Effective mass along ∇x from the ground state's density, in a body-centred tetragonal lattice with space group I4mm

In the infinite continuum, H = −∇² + (∇²√ρ)/√ρ has ground state √ρ, where

ρ = 1 − 0.6 C₁ + 0.2 C₂
C₁ = sin 2z
C₂ = cos x cos z + cos y cos z

The coordinates are the phases of the reciprocal basis vectors, in which ∇² = ∂x² + ∂y² + 0.25∂z². For small k along ∇x the lowest band is φ|k|². Bound φ = m/m*, which is also a mean-field condensate's superfluid fraction at this density.

Bounds are rounded outwards (lower ones down, upper ones up). Percentages come from the printed numbers.

For periodic u, the state √ρ exp(iκ(x + u)) has energy κ²J, where J = ⟨ρ|∇(x + u)|²⟩ is a mean over the cell. The best u is exact to order κ², so φ = min J. Subdividing the cell proves 0.1 ≤ ρ ≤ 1.9, so φ ≥ 0.1. By Cauchy–Schwarz, any conserved current also gives a lower bound. A uniform one gives φ ≥ 1/⟨1/ρ⟩ ≥ 0.74, and straight streamlines (Leggett) the mean of each line's harmonic mean, φ ≥ 0.98. At fixed x, ρ averages to 1, so no u(x) improves on φ ≤ 1.

Any u has a residual r = ∇·ρ∇(x + u), and correcting it would lower J by exactly ⟨r (−∇·ρ∇)⁻¹ r⟩. Replacing ρ there by its extremes puts the minimum between J − R/0.1 and J − R/1.9, where R = ⟨r (−∇²)⁻¹ r⟩. These seven waves are needed, with −∇²f = tf:

wave | t | mean square
f₁ = sin x cos z | 1.25 | 1/4
f₂ = sin x sin z | 1.25 | 1/4
f₃ = sin x cos y | 2 | 1/4
f₄ = sin x cos y cos 2z | 3 | 1/8
f₅ = sin x sin 3z | 3.25 | 1/4
f₆ = sin 2x | 4 | 1/2
f₇ = sin 2x cos 2z | 5 | 1/4

∇x·∇C₁ = 0 and ∇x·∇C₂ = −f₁. So u = 0 has r = −0.2 f₁ and R = 0.2²×(1/4)/1.25 ≈ 0.008000, giving 0.9200 ≤ φ ≤ 0.9958, which gains nothing from below. Next vary u in f₁.

−∇·(C₁∇f₁) = (3/8) f₂ + (7/8) f₅
−∇·(C₂∇f₁) = (1/2) f₃ + (3/4) f₄ + (1/2) f₆ + (5/8) f₇

With coefficient c₁, J = 1 + 0.1 c₁ + 0.3125 c₁². Near its minimum, u = −0.16 f₁ has J ≈ 0.99200 and
r = −0.036 f₂ + 0.016 f₃ + 0.024 f₄ − 0.084 f₅ + 0.016 f₆ + 0.02 f₇.
Then R ≈ 0.000910 (its largest parts being 60% from f₅, 28% from f₂ and 3.5% from f₆), so 0.9829 ≤ φ ≤ 0.9916. The best u has the symmetry of ∇x·∇ρ, and all such waves up to a cutoff give:

symmetrized waves in u | J ≤ | φ ≥ | φ ≤ | width/(1 − φ) | time
2 with t ≤ 1.25 | 0.9918 | 0.9845 | 0.9914 | 75% | 0.9 ms
5 with t ≤ 3 | 0.9917 | 0.9848 | 0.9914 | 71% | 0.8 ms
14 with t ≤ 5.25 | 0.99090 | 0.98996 | 0.99085 | 9.6% | 0.9 ms
31 with t ≤ 10 | 0.99079 | 0.99061 | 0.99078 | 1.8% | 5 ms
76 with t ≤ 17.25 | 0.990762 | 0.990729 | 0.990761 | 0.35% | 2 ms
171 with t ≤ 29.25 | 0.9907569 | 0.9907532 | 0.9907567 | 0.038% | 8 ms
380 with t ≤ 51 | 0.99075630 | 0.99075600 | 0.99075628 | 0.0030% | 23 ms

So 1.00932996 ≤ m*/m ≤ 1.00933025. Second order in ρ − 1 gives 1 − 0.008000, which is provably too high, by about 13% of 1 − φ. Along ∇z, φ lies in [0.79003, 0.79004], so that direction is heavier.

Changing the modulation gives:

ρ | second order | certified φ
1 − 0.3 C₁ + 0.1 C₂ | 0.99800 | [0.99793, 0.99794]
1 + 0.2 C₂ | 0.99200 | [0.99188, 0.99189]
1 − 0.6 C₁ | 1 | 1